Lower bounds from smaller clusters, for charges (+2, −1, −1, −2, +1) of masses (10, 1.5, 1.5, 1.5, 1) in a plane

Five point charges move in a continuous plane, with H = Σ pᵢ²/2mᵢ + Σᵢ<ⱼ qᵢqⱼ/rᵢⱼ and ħ = 1. Particles 1 to 5 have charges +2, −1, −1, −2, +1 and masses 10, 1.5, 1.5, 1.5, 1. E is the bottom of the spectrum, at zero total momentum, with identical particles symmetric in space. Labels such as 12 name groups of particles. Bound E by splitting H.

Bounds are rounded outwards (lower ones down, upper ones up), with each ν in the sums over pairs rounded down. Gaps, and percentages of them, come from the printed numbers.

If H is split into pieces, E is at least the sum of their ground energies. An attraction −g/r with kinetic energy νk²/2, where the momentum k is conjugate to the separation, has the ground energy −2g²/ν. An isolated pair has ν = 1/mᵢ + 1/mⱼ:
attracting pairs | g | ν | energy alone
12, 13 | 2 | 23/30 | −10.43
14 | 4 | 23/30 | −41.74
25, 35 | 1 | 5/3 | −1.2
45 | 2 | 5/3 | −4.8

Drop the repulsions (15, 23, 24, 34) and divide each particle's kinetic energy equally among its attractions. Rounded down, the pairs get ν₁₂ = ν₁₃ = ν₁₄ = 11/30; ν₂₅ = ν₃₅ = ν₄₅ = 2/3, so E ≥ −2[2 × 4/(11/30) + 16/(11/30) + 2 × 1/(2/3) + 4/(2/3)] ≥ −148.91. Better, particle 1 gives all to 14; 2 gives 0.87 to 12 and 0.13 to 25; 3 gives 0.87 to 13 and 0.13 to 35; 4 gives all to 14; 5 gives 0.21 to 25, 0.21 to 35 and 0.58 to 45. Then ν₁₂ = ν₁₃ = ν₄₅ = 0.58; ν₁₄ = 23/30; ν₂₅ = ν₃₅ = 0.2966, and E ≥ −2[3 × 4/0.58 + 16/(23/30) + 2 × 1/0.2966] ≥ −96.61.

At zero total momentum p₁ can be eliminated, and any combination Σcₙpₙ with cⱼ − cᵢ = 1 (and c₁ = 0) is conjugate to the separation of i and j. A semidefinite program picks
k₁₂ = p₂ + 0.075p₃ + 0.036p₄ + 0.169p₅, ν₁₂ = 0.672
k₁₃ = 0.075p₂ + p₃ + 0.036p₄ + 0.169p₅, ν₁₃ = 0.672
k₁₄ = 0.116p₂ + 0.116p₃ + p₄ + 0.247p₅, ν₁₄ = 0.747
k₂₅ = −0.384p₂ + 0.044p₃ + 0.019p₄ + 0.616p₅, ν₂₅ = 0.494
k₃₅ = 0.044p₂ − 0.384p₃ + 0.019p₄ + 0.616p₅, ν₃₅ = 0.494
k₄₅ = 0.08p₂ + 0.08p₃ − 0.14p₄ + 0.86p₅, ν₄₅ = 0.865
To three decimals, Σνk² is 0.765p₂² + 0.765p₃² + 0.766p₄² + 1.099p₅² + 0.199p₂·p₃ + 0.2p₂·p₄ + 0.199p₂·p₅ + 0.2p₃·p₄ + 0.199p₃·p₅ + 0.2p₄·p₅, and twice the kinetic energy is 0.767p₂² + 0.767p₃² + 0.767p₄² + 1.1p₅² + 0.2p₂·p₃ + 0.2p₂·p₄ + 0.2p₂·p₅ + 0.2p₃·p₄ + 0.2p₃·p₅ + 0.2p₄·p₅. Unrounded, the latter minus the former is positive semidefinite. So E ≥ −2[2 × 4/0.672 + 16/0.747 + 2 × 1/0.494 + 4/0.865] ≥ −84.00.

A triple can also keep part of a repulsion. Each takes a positive part of the kinetic form, which fixes its three ν (rounded here, with their shares of the isolated values; the rest of each is spent in triples that lack that pair). Its energy is at least inf (hφ)/φ for its Hamiltonian h and any φ > 0 (Barta). Here log φ is a polynomial of 255 terms in compactified distances, and Bernstein expansions verify the infimum. With optimized shares:
124 (and likewise 134): potential −2/r₁₂ − 1.28/r₁₄ + 2/r₂₄, with ν₁₂ = 0.6413 (84%), ν₁₄ = 0.2431 (32%), ν₂₄ = 0.6546 (49%). Its pair 14 alone would have −13.48, and the triple is above −13.723.
145: potential −1.44/r₁₄ − 2/r₄₅ + 2/r₁₅, with ν₁₄ = 0.2804 (37%), ν₄₅ = 0.7812 (47%), ν₁₅ = 0.3031 (28%). Its pair 14 alone would have −14.79, and the triple is above −15.065.
235: potential −1/r₂₅ − 1/r₃₅ + 1/r₂₃, with ν₂₅ = 1.127 (68%), ν₃₅ = 1.127 (68%), ν₂₃ = 0.180 (14%). Its pair 25 alone would have −1.775, and the triple is above −2.185.
No attraction goes to 123, 125, 135, 245 or 345. So E ≥ −2 × 13.723 − 15.065 − 2.185 ≥ −44.70.

From above, 300 correlated Gaussians give E ≤ −43.17, in ball arithmetic. Relative to that energy:
pieces | E ≥ | gap | seconds
pairs, equal shares | −148.91 | 245% | –
pairs, tuned shares | −96.61 | 124% | –
pairs, mixed momenta | −84.00 | 95% | 0.02
triples | −44.70 | 3.5% | 120
Thus −44.70 ≤ E ≤ −43.17, from the row for triples. Triples close 96% of the gap that pairs leave.

The rest is uncertified. The triples' own trial energies add up to −44.26, so up to about 29% of their gap comes from bounding them, and the rest from the splitting. With the repulsions dropped, the best triples would give about −81.7. In the Gaussian state the repulsion is 2.60 (15), 0.826 (23) and 5.16 (24, 34), or 21% of the pairs' gap of 40.83. Each triple's mean in that state exceeds its bound. The last column is the loss, relative to |E|, of the best splitting without that triple and its copies.
triple | mean | excess, over all copies | loss without it
124 (×2) | −13.354 | 0.738 | 36%
145 | −14.659 | 0.406 | 17%
235 | −1.806 | 0.379 | 4.9%

The relaxations' optimal ⟨1/r⟩, beside the Gaussian state's:
pairs | coupling | pairs' optimum | triples' optimum | Gaussians
12, 13 | −2 | 11.9 | 3.1 | 1.40
14 | −4 | 21.4 | 20 | 20.7
15 | +2 | dropped | 2.3 | 1.30
23 | +1 | dropped | 1.3 | 0.826
24, 34 | +2 | dropped | 2.2 | 1.29
25, 35 | −1 | 8.10 | 2.8 | 1.82
45 | −2 | 9.25 | 2.9 | 1.34